Density-matrix bounds for fluoroacetylene (HCCF) as C2–C1–H bends, (4e, 4o)

The model geometry is linear, with these bond lengths in Å: C1–C2 1.20; C2–F 1.27; C1–H 1.07. From there the angle C2–C1–H is set to θ = 90°, 105°, 120°, 135°, 150°, 165° and 180°, the two arms turning rigidly. At each point H is the Coulomb Hamiltonian of 4 electrons in the 4 natural orbitals of a ¹A′ CASSCF/def2-SVP solution, with 9 inner orbitals (8 a′, 1 a″) kept full. This finite model is defined by its integrals in double precision, and its lower bounds say nothing about the continuum.

Orbitals at 165° (Cs labels; main atomic weights):
1 (a″): π(C1–C2); C1 2p 52%, C2 2p 46%
2 (a′): in-plane π(C1–C2); C1 2p 51%, C2 2p 45%
3 (a′): in-plane π*(C1–C2); C2 2p 49%, C1 2p 44%
4 (a″): π*(C1–C2); C2 2p 49%, C1 2p 47%

E(θ) is H's lowest singlet eigenvalue, in millihartree (mEh) from −175.503 hartree. The correlation energy will mean its depth below the restricted Hartree–Fock solution of H that is reached from Φ, the closed-shell determinant of these orbitals with most weight in that state. How do the lower bounds hold up along this path, and do MP2 or coupled cluster fall below them?

Energy bounds are rounded outwards (lower ones down, upper ones up), and MP2, CCSD and CCSD(T) energies towards E. The bounds' gaps, and the percentages that follow, come from the printed numbers.

⟨H⟩ is linear in the one- and two-electron density matrices (the moments), so its minimum under conditions that every state obeys is a lower bound, here certified in interval arithmetic. The minimizing moments are called the optimum. With annihilators a, occupations n = a†a and their total N, ⟨B†B⟩ ≥ 0 for any linear combination B of monomials aa (D), a†a† (Q) or a†a (G). For aaa (T1) or a†aa (T2), the three-electron terms cancel in ⟨B†B + BB†⟩ ≥ 0. The moments are spin-invariant, and obey the sum rules ⟨X(N − 4)⟩ = ⟨XS_z⟩ = 0 for X = 1 or a†a.

Full CI gives the trial state Ψ (¹A′), which is numerically exact, so the gaps below are the lower bounds' own slack.
θ | natural occupations | weight of Φ | correlation energy | E ≤
90° | 1.94 1.93 0.07 0.06 | 0.94 | 69.0 | 0.553
105° | 1.94 1.92 0.08 0.06 | 0.93 | 74.8 | −22.320
120° | 1.94 1.92 0.08 0.06 | 0.93 | 76.4 | −41.627
135° | 1.94 1.92 0.08 0.06 | 0.93 | 75.3 | −55.975
150° | 1.94 1.93 0.07 0.06 | 0.94 | 72.9 | −65.415
165° | 1.94 1.94 0.06 0.06 | 0.94 | 70.5 | −70.448
180° | 1.94 1.94 0.06 0.06 | 0.94 | 69.3 | −71.855

Lower bounds, with each gap as a share of the correlation energy:
θ | DQ | DQG | DQG+T1 | DQG+T1+T2
90° | −179.7 (261%) | −2.32 (4.2%) | −0.777 (1.9%) | 0.141 (0.60%)
105° | −215.7 (259%) | −25.35 (4.1%) | −23.824 (2.0%) | −22.832 (0.68%)
120° | −238.5 (258%) | −44.47 (3.7%) | −43.202 (2.1%) | −42.213 (0.77%)
135° | −250.7 (259%) | −58.56 (3.4%) | −57.551 (2.1%) | −56.598 (0.83%)
150° | −255.6 (261%) | −67.76 (3.2%) | −66.955 (2.1%) | −66.040 (0.86%)
165° | −256.9 (264%) | −72.62 (3.1%) | −71.966 (2.2%) | −71.059 (0.87%)
180° | −257.7 (268%) | −73.95 (3.0%) | −73.396 (2.2%) | −72.461 (0.87%)
mean seconds | 0.03 | 0.05 | 0.06 | 0.1

Next is the DQG optimum, uncertified. An eigenvalue is the least value of a condition's mean square over B with coefficients of norm 1 (– if above −10⁻⁵).
θ | DQG gap | largest difference from Ψ's occupations | T1 eigenvalue | T2 eigenvalue | gap closed by T1
90° | 2.873 | 0.0074 | −0.0087 | −0.013 | 54%
105° | 3.03 | 0.0078 | −0.0080 | −0.012 | 50%
120° | 2.843 | 0.0072 | −0.0054 | −0.0081 | 45%
135° | 2.585 | 0.0063 | −0.0030 | −0.0050 | 39%
150° | 2.345 | 0.0054 | −0.0016 | −0.0031 | 34%
165° | 2.172 | 0.0048 | −0.0012 | −0.0022 | 30%
180° | 2.095 | 0.0045 | −0.0010 | −0.0019 | 26%

At 90°, Ψ has the leading weights |2200⟩ 0.939, |2020⟩ 0.021, |1111⟩ 0.021 (digits are occupations of that point's natural orbitals, in order). The DQG optimum violates T1, for example on orbitals 1 [π(C1–C2)], 2 [mixed], 3 [in-plane π*(C1–C2, C2–F)] and 4 [π*(C1–C2)]. Take B₁ = a₃↓a₂↑a₁↑ and B₂ = a₄↑a₁↓a₁↑ (braces are anticommutators).
rounded mean of | Ψ | DQG
{B₁†, B₁} = n₁↑n₂↑n₃↓ + (1−n₁↑)(1−n₂↑)(1−n₃↓) = 1 − n₁↑ − n₂↑ − n₃↓ + n₁↑n₂↑ + n₁↑n₃↓ + n₂↑n₃↓ | 0.005 | 0.005
{B₂†, B₂} = n₁↑n₁↓n₄↑ + (1−n₁↑)(1−n₁↓)(1−n₄↑) | 0.002 | −0.001
{B₁†, B₂} = [n₁↑ + (1−n₁↑)]a†₂↑a†₃↓a₄↑a₁↓ = a†₂↑a†₃↓a₄↑a₁↓ | −0.003 | −0.006
The last column's −0.001 for B₂ is already impossible, and the cross term makes it worse. For B = B₁ + B₂, ⟨B†B + BB†⟩ = 0.005 − 0.001 − 2×0.006 = −0.008, against 0.001 in Ψ. Alone, this 2×2 block gives E ≥ −1.96, closing 13% of the gap.

At 105°, where the DQG gap is largest in mEh, Ψ has the leading weights |2200⟩ 0.932, |2020⟩ 0.026, |1111⟩ 0.023. The DQG optimum violates T1, for example on orbitals 1 [π(C1–C2)], 2 [in-plane π(C1–C2)], 3 [in-plane π*(C1–C2)] and 4 [π*(C1–C2)]. Take B₁ = a₄↓a₂↑a₁↑ and B₂ = a₃↑a₂↓a₂↑.
rounded mean of | Ψ | DQG
{B₁†, B₁} = n₁↑n₂↑n₄↓ + (1−n₁↑)(1−n₂↑)(1−n₄↓) = 1 − n₁↑ − n₂↑ − n₄↓ + n₁↑n₂↑ + n₁↑n₄↓ + n₂↑n₄↓ | 0.0049 | 0.0043
{B₂†, B₂} = n₂↑n₂↓n₃↑ + (1−n₂↑)(1−n₂↓)(1−n₃↑) | 0.0017 | −0.0001
{B₁†, B₂} = −[n₂↑ + (1−n₂↑)]a†₁↑a†₄↓a₃↑a₂↓ = −a†₁↑a†₄↓a₃↑a₂↓ | −0.0027 | −0.0055
The last column's −0.0001 for B₂ is already impossible, and the cross term makes it worse. For B = B₁ + B₂, ⟨B†B + BB†⟩ = 0.0043 − 0.0001 − 2×0.0055 = −0.0068, against 0.0012 in Ψ. Alone, this 2×2 block gives E ≥ −25.07, closing 9.2% of the gap.

At 165°, Ψ has the leading weights |2200⟩ 0.943, |1111⟩ 0.021, |2020⟩ 0.017. The DQG optimum violates T1, for example on orbitals 1 [π(C1–C2)], 2 [in-plane π(C1–C2)], 3 [in-plane π*(C1–C2)] and 4 [π*(C1–C2)]. Take B₁ = a₄↑a₂↓a₂↑ and B₂ = a₃↓a₂↑a₁↑.
rounded mean of | Ψ | DQG
{B₁†, B₁} = n₂↑n₂↓n₄↑ + (1−n₂↑)(1−n₂↓)(1−n₄↑) = 1 − n₂↑ − n₂↓ − n₄↑ + n₂↑n₂↓ + n₂↑n₄↑ + n₂↓n₄↑ | 0.0336 | 0.0375
{B₂†, B₂} = n₁↑n₂↑n₃↓ + (1−n₁↑)(1−n₂↑)(1−n₃↓) | 0.0058 | 0.0053
{B₁†, B₂} = −[n₂↑ + (1−n₂↑)]a†₂↓a†₄↑a₃↓a₁↑ = −a†₂↓a†₄↑a₃↓a₁↑ | 0.0140 | 0.0153
For B = B₁ − 3B₂, the last column gives ⟨B†B + BB†⟩ = 0.0375 + 9×0.0053 − 6×0.0153 = −0.0066, against 0.0018 in Ψ. Alone, this 2×2 block gives E ≥ −72.288, closing 15% of the gap.

MP2, CCSD (iterated from the CISD amplitudes) and CCSD(T) are floating-point values for the same H, on the restricted Hartree–Fock solution that Φ relaxes to.
θ | HOMO–LUMO gap (hartree) | MP2 | CCSD | CCSD(T)
90° | 0.71 | 16.9 | 1.81 | 1.16
105° | 0.67 | −5.6 | −21.04 | −21.59
120° | 0.67 | −25.9 | −40.56 | −40.86
135° | 0.70 | −41.4 | −55.10 | −55.23
150° | 0.73 | −51.8 | −64.67 | −64.73
165° | 0.76 | −57.8 | −69.76 | −69.80
180° | 0.77 | −59.9 | −71.18 | −71.22
All the values shown lie above the upper bounds, and so above E.

One point's lower bound and another's upper bound enclose E(90°) − E(180°), which the trial energies put at 72.408.
conditions | at least | at most | width over that
DQG | −2.32 − (−71.855) = 69.535 | 0.553 − (−73.95) = 74.503 | 6.9%
DQG+T1 | −0.777 − (−71.855) = 71.078 | 0.553 − (−73.396) = 73.949 | 4.0%
DQG+T1+T2 | 0.141 − (−71.855) = 71.996 | 0.553 − (−72.461) = 73.014 | 1.4%
DQG+T1+T2 proves that 180° is the lowest of these points in this orbital space, whereas DQG+T1 cannot rule out 165°.